A lower bound worked in full for mercaptoallene (H₂CCCHSH), (4e, 4o)

The model geometry is Cs, with these bond lengths in Å: C1–C2 1.31; C2–C3 1.31; C3–S 1.77; C1–H1, C1–H2 1.09; C3–H3 1.09; S–H4 1.35. Angles: C1–C2–C3 180°, S–C3–C2 127°, H3–C3–C2 121°, H4–S–C3 97°, H1–C1–C2 122°. Dihedrals: S–C3–C1–H1 −90°, H4–S–C3–C2 0°, H3–C3–C1–H1 90°. H is the Coulomb Hamiltonian of 4 electrons in the 4 natural orbitals of a ¹A′ CASSCF/cc-pVDZ solution, with 17 inner orbitals (14 a′, 3 a″) kept full.

Orbitals (Cs labels; main atomic weights):
1 (a″): π(C2–C3); C3 2p 49%, C2 2p 47%
2 (a′): π(C1–C2); C1 2p 52%, C2 2p 46%
3 (a′): π*(C1–C2); C2 2p 49%, C1 2p 48%
4 (a″): π*(C2–C3); C2 2p 48%, C3 2p 46%

With E_pq = Σ_σ a†_pσ a_qσ, and leaving out the constant energy of the nuclei and inner orbitals, H = Σ h_pq E_pq + ½ Σ (pq|rs)(E_pq E_rs − δ_qr E_ps). The integrals below, rounded to whole millihartrees (mEh), define this finite model, whose lower bounds say nothing about the continuum. Those not related to them by permutation symmetry are zero.
h₁₁ = −1494, h₂₂ = −1501, h₃₃ = −1228, h₄₄ = −1210, h₁₄ = 170, h₂₃ = 159
(11|11) = 459, (22|22) = 458, (33|33) = 487, (44|44) = 486, (11|22) = 326, (11|33) = 347, (11|44) = 460, (22|33) = 460, (22|44) = 344, (33|44) = 365
(12|12) = 7, (13|13) = 8, (14|14) = 135, (23|23) = 135, (24|24) = 8, (34|34) = 9
(11|14) = −1, (11|23) = −87, (12|13) = −7, (12|24) = −7, (12|34) = 7, (13|24) = 7, (13|34) = −8, (14|22) = −89, (14|23) = 20, (14|33) = −90, (14|44) = −7, (22|23) = 6, (23|33) = −3, (23|44) = −88, (24|34) = −8

Enclose its lowest singlet energy E by a trial state and a certificate short enough to check.

Energy bounds are rounded outwards (lower ones down, upper ones up), and floors on eigenvalues and the certificate's constant are rounded down. Gaps come from the printed energies.

The determinant Φ with occupations |2200⟩ has E₀ = 2h₁₁ + 2h₂₂ + (11|11) + (22|22) + 4(11|22) − 2(12|12) = −3783. These orthogonal functions have its spin:
E₃₂²Φ/2, with coupling to Φ (23|23) = 135, lies −2h₂₂ + 2h₃₃ − (22|22) + (33|33) − 4(11|22) + 4(11|33) + 2(12|12) − 2(13|13) = 657 above it
E₄₁²Φ/2, with coupling to Φ (14|14) = 135, lies −2h₁₁ + 2h₄₄ − (11|11) + (44|44) − 4(11|22) + 4(22|44) + 2(12|12) − 2(24|24) = 665 above it
E₃₁²E₄₂²Φ/4, with coupling to Φ 0
On Φ and these, H − E₀ has the lower triangle [0; 135, 657; 135, 0, 665; 0, 135, 135, 1322]. The coefficients 1, −0.2, −0.2, 0.04 give E ≤ −3783 − 57.3248/1.0816 ≤ −3836.00. Full CI, which is numerically exact, gives E ≤ −3837.138, so the correlation energy E₀ − E is 54.138 mEh.

On 4 electrons, H is a sum over pairs of K = (h + h′)/3 + v, where h and h′ act on the pair's two electrons and v is their repulsion. A singlet has on average 3 singlet and 3 triplet pairs. Each costs at least K's lowest eigenvalue for its spin (the D condition). The normalized pair 11 has 2×(−1494)/3 + 459 = −537.0, and 12 has (−1494 − 1501)/3 + 326 ± 7. Here are K's blocks, as rounded lower triangles, each with a floor on its eigenvalues that was proved by exact elimination.
Singlet 11, 14, 22, 23, 33, 44: [−537.0; 78.7, −306.3; 7.0, −9.9, −542.7; −9.9, 14.0, 83.4, −314.7; 8.0, −11.3, 135.0, 70.7, −331.7; 135.0, 70.2, 8.0, −11.3, 9.0, −320.7] ≥ −617.2
Singlet 12, 13, 24, 34: [−665.3; −41.0, −552.3; −39.3, 27.0, −551.7; 27.0, −41.3, −43.0, −438.7] ≥ −685.6
Triplet 12, 13, 24, 34: [−679.3; −27.0, −568.3; 25.3, −13.0, −567.7; −13.0, 25.3, −27.0, −456.7] ≥ −689.6
Triplet 14: at least −576.4
Triplet 23: at least −584.7
So E ≥ −3×685.6 − 3×689.6 = −4125.6, a gap of 533% of the correlation energy.

Holes give the Q condition. The full shell has the Fock elements F₁₁ = −1494 + 459 + 2×326 − 7 + 2×347 − 8 + 2×460 − 135 = 1081, F₂₂ = −1501 + 458 + 2×326 − 7 + 2×460 − 135 + 2×344 − 8 = 1067, F₃₃ = −1228 + 487 + 2×347 − 8 + 2×460 − 135 + 2×365 − 9 = 1451, F₄₄ = −1210 + 486 + 2×460 − 135 + 2×344 − 8 + 2×365 − 9 = 1462, F₁₄ = −181 and F₂₃ = −173, and the energy tr(h + F) = −372. Its 4 holes have −F for h and the same repulsion, and form 3 singlet and 3 triplet pairs.
Singlet 11, 14, 22, 23, 33, 44: [−261.7; 83.9, −252.7; 7.0, −9.9, −253.3; −9.9, 14.0, 90.0, −244.3; 8.0, −11.3, 135.0, 77.3, −480.3; 135.0, 75.4, 8.0, −11.3, 9.0, −488.7] ≥ −558.3
Singlet 12, 13, 24, 34: [−383.0; −36.3, −489.0; −35.7, 27.0, −491.0; 27.0, −37.7, −38.3, −597.0] ≥ −616.3
Triplet 12, 13, 24, 34: [−397.0; −22.3, −505.0; 21.7, −13.0, −507.0; −13.0, 21.7, −22.3, −615.0] ≥ −622.7
Triplet 14: at least −522.7
Triplet 23: at least −514.4
So E ≥ −372 − 3×616.3 − 3×622.7 = −4089.0, a gap of 465%.

Subtracting squares first does better. Let γ_pq = ⟨E_pq⟩ and Γ_pq,rs = Σ_στ ⟨a†_pσ a†_qτ a_sτ a_rσ⟩ = Γ_qp,sr = Γ_rs,pq in a real state, so that ⟨H⟩ = Σ h_pq γ_pq + ½ Σ (pr|qs) Γ_pq,rs. ‖B‖² is ⟨B†B⟩ summed over any spin components, P†_pq = a†_p↑a†_q↓ + a†_q↑a†_p↓ (one term if p = q), and σ_pq = a†_p σ a_q with Pauli's matrices.
s₁ = ‖P†₁₁ + 0.52P†₁₄ + 0.19P†₄₄‖² = 1.5769 − 1.2704γ₁₁ − 0.3065γ₄₄ − 1.2376γ₁₄ + 0.5Γ₁₁,₁₁ + 0.2704Γ₁₄,₁₄ + 0.2704Γ₁₄,₄₁ + 0.01805Γ₄₄,₄₄ + 1.04Γ₁₁,₁₄ + 0.19Γ₁₁,₄₄ + 0.1976Γ₁₄,₄₄
s₂ = ‖P†₂₂ + 0.99P†₂₃ + 0.21P†₃₃‖² = 3.0043 − 1.9801γ₂₂ − 1.0242γ₃₃ − 2.3958γ₂₃ + 0.5Γ₂₂,₂₂ + 0.9801Γ₂₃,₂₃ + 0.9801Γ₂₃,₃₂ + 0.02205Γ₃₃,₃₃ + 1.98Γ₂₂,₂₃ + 0.21Γ₂₂,₃₃ + 0.4158Γ₂₃,₃₃
s₃ = ‖E₁₄ + 0.21E₂₃ + 0.21E₄₁ + 0.11E₃₂‖² = 0.0441γ₁₁ + 0.0121γ₂₂ + 0.0441γ₃₃ + γ₄₄ + 1.0441Γ₁₄,₄₁ + 0.0562Γ₂₃,₃₂ + 0.42Γ₁₁,₄₄ + 0.3082Γ₁₂,₄₃ + 0.4662Γ₁₃,₄₂ + 0.0462Γ₂₂,₃₃
s₄ = ‖σ₁₁ + 0.16σ₂₃‖² = 3γ₁₁ + 0.0768γ₃₃ − 3Γ₁₁,₁₁ − 0.0512Γ₂₃,₂₃ − 0.0256Γ₂₃,₃₂ − 0.32Γ₁₂,₁₃ − 0.64Γ₁₂,₃₁
s₅ = ‖E₂₄ − 0.98E₂₁ − 0.96E₃₄‖² = 0.9604γ₁₁ + 1.9216γ₄₄ − 1.96γ₁₄ + 0.9604Γ₁₂,₂₁ + Γ₂₄,₄₂ + 0.9216Γ₃₄,₄₃ − 1.96Γ₁₂,₂₄ + 1.8816Γ₁₃,₂₄ − 1.92Γ₂₄,₄₃
s₆ = ‖P†₁₁ + 0.2P†₄₄ + 0.05P†₃₃ + 0.04P†₂₂‖² = 1.0441 − γ₁₁ − 0.0016γ₂₂ − 0.0025γ₃₃ − 0.04γ₄₄ + 0.5Γ₁₁,₁₁ + 0.0008Γ₂₂,₂₂ + 0.00125Γ₃₃,₃₃ + 0.02Γ₄₄,₄₄ + 0.04Γ₁₁,₂₂ + 0.05Γ₁₁,₃₃ + 0.2Γ₁₁,₄₄ + 0.002Γ₂₂,₃₃ + 0.008Γ₂₂,₄₄ + 0.01Γ₃₃,₄₄
s₇ = ‖σ₂₃ − 0.21σ₃₂ − 0.04σ₄₁‖² = 0.0048γ₁₁ + 0.1323γ₂₂ + 3γ₃₃ − 0.0032Γ₁₄,₁₄ − 0.0016Γ₁₄,₄₁ − 2.0882Γ₂₃,₂₃ − 1.0441Γ₂₃,₃₂ + 0.16Γ₁₂,₃₄ + 0.08Γ₁₂,₄₃ − 0.0336Γ₁₃,₂₄ − 0.0168Γ₁₃,₄₂ + 1.26Γ₂₂,₃₃
s₈ = ‖P†₁₄ − 0.36P†₂₂‖² = 2.1296 − γ₁₁ − 0.1296γ₂₂ − γ₄₄ + Γ₁₄,₁₄ + Γ₁₄,₄₁ + 0.0648Γ₂₂,₂₂ − 0.72Γ₁₄,₂₂
s₉ = ‖E₂₃ − 0.23E₁₄ + 0.19E₃₂ + 0.02E₄₁‖² = 0.0004γ₁₁ + 0.0361γ₂₂ + γ₃₃ + 0.0529γ₄₄ + 0.0533Γ₁₄,₄₁ + 1.0361Γ₂₃,₃₂ − 0.0092Γ₁₁,₄₄ − 0.0474Γ₁₂,₄₃ − 0.4524Γ₁₃,₄₂ + 0.38Γ₂₂,₃₃

In ⟨H⟩ − 144.1s₁ − 76s₂ − 105s₃ − 19.5s₄ − 7s₅ − 148s₆ − 71.5s₇ − 22.2s₈ − 15s₉, these coefficients change:
constant: −1.5769×144.1 − 3.0043×76 − 1.0441×148 − 2.1296×22.2 ≥ −657.37
γ₁₁: −1494 + 1.2704×144.1 − 0.0441×105 − 3×19.5 − 0.9604×7 + 148 − 0.0048×71.5 + 22.2 − 0.0004×15 ≈ −1210.94
γ₂₂: −1501 + 1.9801×76 − 0.0121×105 + 0.0016×148 − 0.1323×71.5 + 0.1296×22.2 − 0.0361×15 ≈ −1358.67
γ₃₃: −1228 + 1.0242×76 − 0.0441×105 − 0.0768×19.5 + 0.0025×148 − 3×71.5 − 15 ≈ −1385.42
γ₄₄: −1210 + 0.3065×144.1 − 105 − 1.9216×7 + 0.04×148 + 22.2 − 0.0529×15 ≈ −1256.96
γ₁₄: 340 + 1.2376×144.1 + 1.96×7 ≈ 532.06
γ₂₃: 318 + 2.3958×76 ≈ 500.08
Γ₁₁,₁₁: 229.5 − 0.5×144.1 + 3×19.5 − 0.5×148 = 141.95
Γ₁₂,₂₁: 7 − 0.9604×7 ≈ 0.28
Γ₁₄,₁₄: 460 − 0.2704×144.1 + 0.0032×71.5 − 22.2 ≈ 399.06
Γ₁₄,₄₁: 135 − 0.2704×144.1 − 1.0441×105 + 0.0016×71.5 − 22.2 − 0.0533×15 ≈ −36.48
Γ₂₂,₂₂: 229 − 0.5×76 − 0.0008×148 − 0.0648×22.2 ≈ 189.44
Γ₂₃,₂₃: 460 − 0.9801×76 + 0.0512×19.5 + 2.0882×71.5 ≈ 535.82
Γ₂₃,₃₂: 135 − 0.9801×76 − 0.0562×105 + 0.0256×19.5 + 1.0441×71.5 − 1.0361×15 ≈ 114.22
Γ₂₄,₄₂: 8 − 7 = 1
Γ₃₃,₃₃: 243.5 − 0.02205×76 − 0.00125×148 ≈ 241.64
Γ₃₄,₄₃: 9 − 0.9216×7 ≈ 2.55
Γ₄₄,₄₄: 243 − 0.01805×144.1 − 0.02×148 ≈ 237.44
Γ₁₁,₁₄: −2 − 1.04×144.1 ≈ −151.86
Γ₁₁,₂₂: 7 − 0.04×148 = 1.08
Γ₁₁,₃₃: 8 − 0.05×148 = 0.6
Γ₁₁,₄₄: 135 − 0.19×144.1 − 0.42×105 − 0.2×148 + 0.0092×15 ≈ 34.06
Γ₁₂,₁₃: −174 + 0.32×19.5 = −167.76
Γ₁₂,₂₄: −14 + 1.96×7 = −0.28
Γ₁₂,₃₁: −14 + 0.64×19.5 = −1.52
Γ₁₂,₃₄: 14 − 0.16×71.5 = 2.56
Γ₁₂,₄₃: 40 − 0.3082×105 − 0.08×71.5 + 0.0474×15 = 2.63
Γ₁₃,₂₄: 14 − 1.8816×7 + 0.0336×71.5 ≈ 3.23
Γ₁₃,₄₂: 40 − 0.4662×105 + 0.0168×71.5 + 0.4524×15 ≈ −0.96
Γ₁₄,₂₂: −14 + 0.72×22.2 ≈ 1.98
Γ₁₄,₄₄: −14 − 0.1976×144.1 ≈ −42.47
Γ₂₂,₂₃: 12 − 1.98×76 = −138.48
Γ₂₂,₃₃: 135 − 0.21×76 − 0.0462×105 − 0.002×148 − 1.26×71.5 − 0.38×15 ≈ 18.1
Γ₂₂,₄₄: 8 − 0.008×148 ≈ 6.82
Γ₂₃,₃₃: −6 − 0.4158×76 ≈ −37.6
Γ₂₄,₄₃: −16 + 1.92×7 = −2.56
Γ₃₃,₄₄: 9 − 0.01×148 = 7.52
Sharing each, unrounded, among its equal moments gives new integrals, and a new K.
Singlet 11, 14, 22, 23, 33, 44: [−523.39; 18.02, −460.05; 1.08, 1.40, −526.89; −9.90, 14.00, 19.95, −264.66; 0.60, −11.31, 18.10, 91.28, −440.33; 34.06, 95.37, 6.82, −11.31, 7.52, −363.09] ≥ −530.73
Singlet 12, 13, 24, 34: [−530.26; −1.29, −510.45; −0.46, 1.13, −526.88; 2.60, −9.32, −5.93, −513.24] ≥ −530.77
Triplet 12, 13, 24, 34: [−530.81; 0.23, −526.45; 0.18, 2.10, −528.88; −0.04, −6.68, −3.37, −518.34] ≥ −530.88
Triplet 14: at least −387.09
Triplet 23: at least −493.11
So E ≥ −657.37 − 3×530.77 − 3×530.88 = −3842.32, a gap of 9.6%, and with the short trial state −3842.32 ≤ E ≤ −3836.00.

What each square buys, with the weights optimized afresh each time:
square | E ≥ with those up to it | E ≥ with all but it
s₁ | −3962.3 | −3946.8
s₂ | −3916.7 | −3918.4
s₃ | −3885.1 | −3870.1
s₄ | −3880.8 | −3873.9
s₅ | −3878.6 | −3851.3
s₆ | −3874.6 | −3877.8
s₇ | −3846.4 | −3865.6
s₈ | −3842.2 | −3846.4
s₉ | −3841.7 | −3842.2

A semidefinite program over all squares of aa, a†a† and a†a (DQG) certifies −3838.489 (a gap of 2.5%, in 0.03 s). Adding T1 and T2′, the sums of two squares of cubic operators whose three-electron terms cancel, gives −3837.151 (a gap of 0.024%, in 0.1 s).